Exactly solvable pieces for the spin-1 Heisenberg model on a 1/9-depleted triangular lattice, J = (1, 1, −1/4)

Spins 1 sit on an infinite triangular lattice with 1/9 of its sites removed. Its 2D cell has eight sites (A1, A2, B1 to B6), and B2(1,0) is B2 shifted by (1,0) cells. Each cell's 21 bonds form three symmetry classes:
class 1, J₁ = 1: B1–B2(1,0), B1–B4, B2–B6, B3–B5, B3–B6(0,1), B4–B5(1,−1) (making hexagons)
class 2, J₂ = 1: A1–B1, A1–B2, A1–B3, A1–B4, A1–B5, A1–B6, A2–B1, A2–B2(1,0), A2–B3, A2–B4(0,1), A2–B5(1,0), A2–B6(0,1) (making a connected net)
class 3, J₃ = −1/4: B1–B3, B2–B5, B4–B6 (making dimers)
H = Σ J Sᵢ·Sⱼ counts each bond once, with ħ = 1. Bound the ground-state energy per site, e.

Decimal bounds are rounded outwards (lower ones down, upper ones up). Gaps and percentages come from the printed numbers.

Let cₖ be the mean of ⟨S·S⟩ over class k. The classes have 3/4, 3/2 and 3/8 bonds per site, so e = (3/4)c₁ + (3/2)c₂ − (3/32)c₃. An operator inequality on a small piece, averaged over its symmetry copies, constrains c₁, c₂ and c₃ in any state. Minimizing e under such constraints gives a lower bound. A piece's sites are numbered as listed, and a sum of spins shares its letter with its quantum number.

Single bonds allow −2 ≤ c₁, c₂, c₃ ≤ 1, so e ≥ −147/32, with the optimum c = (−2, −2, 1).

Stars.
(a) On the four-arm star {B1, A1, A2, B4, B2(1,0)}, K = S₂+S₃+S₄+S₅ and T = S₁+K give S₁·K = (1/2)T(T+1) − (1/2)K(K+1) − 1, with minimum −5 at (K, T) = (4, 3) (next −4 at (3, 2), then −3 at (2, 1)). Its bonds 1–4, 1–5 (class 1) and 1–2, 1–3 (class 2) give 2c₁ + 2c₂ ≥ −5, which the last optimum's −8 violates.
(b) On the six-arm star {A1, B1, B2, B3, B4, B5, B6}, K = S₂+…+S₇ and T = S₁+K give S₁·K = (1/2)T(T+1) − (1/2)K(K+1) − 1, with minimum −7 at (K, T) = (6, 5) (next −6 at (5, 4), then −5 at (4, 3)). Its six bonds of class 2 give 6c₂ ≥ −7, which the last optimum's −12 violates.
By c₃ ≤ 1, (a) and (b), e = (3/32)(−c₃) + (3/8)(2c₁ + 2c₂) + (1/8)(6c₂) ≥ −3/32 − 15/8 − 7/8 = −91/32, now at c = (−4/3, −7/6, 1).

Simplices.
(c) On the triangle {A1, B1, B4}, T = S₁+S₂+S₃ gives S₁·S₂ + S₁·S₃ + S₂·S₃ = (1/2)T(T+1) − 3, with minimum −3 at T = 0 (next −2 at 1, then 0 at 2). Its bonds 2–3 (class 1) and 1–2, 1–3 (class 2) give c₁ + 2c₂ ≥ −3, which the last optimum's −11/3 violates.
By c₃ ≤ 1 and (c), e = (3/32)(−c₃) + (3/4)(c₁ + 2c₂) ≥ −3/32 − 9/4 = −75/32, now at c = (−2/3, −7/6, 1).

Complete multipartite pieces.
(d) On the square {A1, A2, B1, B3} (opposite corners first), K = S₁+S₂, L = S₃+S₄ and T = K+L give K·L = (1/2)T(T+1) − (1/2)L(L+1) − (1/2)K(K+1), with minimum −6 at (K, L, T) = (2, 2, 0) (next −5 at (2, 2, 1)). Its four bonds of class 2 give 4c₂ ≥ −6, which the last optimum's −14/3 satisfies.
They gain nothing, as c = (−2/3, −7/6, 1) still satisfies both inequalities kept for these pieces. The other is c₁ + 2c₂ + c₃ ≥ −6, from equal weights on the square {A1, B1, B3, B4} (opposite corners first).

Pieces with weighted inner bonds.
(e) On the three-triangle windmill {A1, B1, B4, B2, B6, B3, B5}, K = S₂+S₃, L = S₄+S₅, M = S₆+S₇, N = K+L+M and T = S₁+N give S₁·N + S₆·S₇ + S₄·S₅ + S₂·S₃ = (1/2)T(T+1) − (1/2)N(N+1) + (1/2)M(M+1) + (1/2)L(L+1) + (1/2)K(K+1) − 7, with minimum −7 at (K, L, M, N, T) = (0, 0, 1, 1, 0), (0, 1, 1, 2, 1) and (1, 1, 1, 3, 2) (next −6), up to swapping like groups of sites. Its bonds 2–3, 4–5, 6–7 (class 1) and 1–2, 1–3, 1–4, 1–5, 1–6, 1–7 (class 2) give 3c₁ + 6c₂ ≥ −7, which the last optimum's −9 violates.
By c₃ ≤ 1 and (e), e = (3/32)(−c₃) + (1/4)(3c₁ + 6c₂) ≥ −3/32 − 7/4 = −59/32, now at c = (−1, −2/3, 1).

Trial states give upper bounds.
Point the spins in a plane, with A1 at 0°, A2 at 0°, B1 at 130°, B2 at 120°, B3 at 230°, B4 at 245°, B5 at 115°, B6 at 240°, and turn them by 125° and 235° per cell along the two axes. Then c₁ = (2/3)cos 115° + (1/3)cos 120°, c₂ = (1/3)cos 115° + (1/3)cos 120° + (1/3)cos 130° and c₃ = (2/3)cos 5° + (1/3)cos 100°, so e ≤ −1.1758.
Put B2, B4, B5 and B6 down and A1, A2, B1 and B3 up in every cell. Then 4 of 6, 8 of 12 and 0 of 3 bonds are antiparallel, so c = (−1/3, −1/3, 1) and e ≤ −27/32 = −0.84375.
On each antiparallel bond, with i up and j down, now apply exp(−2iθ SˣᵢSʸⱼ), and write s = sin θ, u = cos θ. These gates commute, and a partner of spin S shortens a site's mean spin by u^(2S). Summing 2S over a site's partners gives m = 8 (A1, A2), 4 (B1, B3) and 6 (B2, B4, B5, B6). With g = uᵐ⁻¹, a gated bond's ⟨S·S⟩ is multiplied by gᵢgⱼ + s(gᵢ + gⱼ), and any other's by u^(2S) for each partner that its ends don't share:
  c₁ = −(1/3)u⁸ − (2/3)su³ − (2/3)su⁵
  c₂ = (1/3)u⁸ − (2/3)u¹² − (2/3)su⁵ − (2/3)su⁷
  c₃ = (2/3)u⁴ + (1/3)u⁸
At s = 0.23, c ≈ (−0.5434, −0.4736, 0.8662) and e ≤ −1.1991.
Or isolate the braced square {B1, B3, A1, A2} and the bonds {B2, B6} and {B4, B5(1,−1)}, repeated in every cell. Rotation-averaged ground states make all other bonds vanish. On {B1, B3, A1, A2}, K = S₁+S₂, L = S₃+S₄ and T = K+L give K·L − (1/4)S₁·S₂ = (1/2)T(T+1) − (1/2)L(L+1) − (5/8)K(K+1) + 1/2, with minimum −25/4 at (K, L, T) = (2, 2, 0). So e ≤ (−25/4 − 2 × 2)/8 = −41/32 = −1.28125.

Each row keeps the pieces above it, except in the last column. Gaps run from the exact fractions above to the −41/32 of the product of pieces, relative to its magnitude.
pieces added | inequalities kept for these pieces (the strongest for each left side) | e ≥ | gap | e ≥ from these and single bonds
single bonds | 6 | −4.5938 | 259% | −4.5938
stars | 13 | −2.8438 | 122% | −2.8438
simplices | 2 | −2.3438 | 83% | −2.3438
complete multipartite pieces | 2 | −2.3438 | 83% | −3.8438
pieces with weighted inner bonds | 67 | −1.8438 | 44% | −1.8438
The last column also rests on:
  for complete multipartite pieces, e = (3/4)c₁ + (3/32)(−c₃) + (3/8)(4c₂) ≥ −3/2 − 3/32 − 9/4 = −123/32
Of the inequalities kept in all rows together, 78 aren't printed above, as no bound in the table needs them.

So −1.8438 ≤ e ≤ −1.2812. The product of pieces, with c = (−2/3, −1/2, 1/3), leaves slack 2/3 in c₃ ≤ 1 and 2 in (e). Multiplied by 3/32 and 1/4, that is 11% and 89% of the gap of 9/16. With e ≤ −41/32, single bonds and the lettered inequalities force c₁ ≤ 0.750; −1.167 ≤ c₂ ≤ 0.209.

Varying J₂ alone also uses:
  2c₁ ≥ −3, from equal weights on the two-arm star {B1, B4, B2(1,0)}
  4c₁ + 6c₂ ≥ −8, from weights 2 (1–2, 1–3, 1–4, 1–5) and 1 (2–3, 4–5) on the bow tie {B1, A1, B4, A2, B2(1,0)}
  3c₁ + 12c₂ ≥ −11, from weights 2 (1–2, 1–3, 1–4, 1–5, 1–6, 1–7) and 1 (2–3, 4–5, 6–7) on the three-triangle windmill {A1, B1, B4, B2, B6, B3, B5}
The bound is then a broken line:
J₂ | optimal c | e ≥
0 to 3/4 | (−3/2, −1/3, 1) | −39/32 − (1/2)J₂
3/4 to 2 | (−1, −2/3, 1) | −27/32 − J₂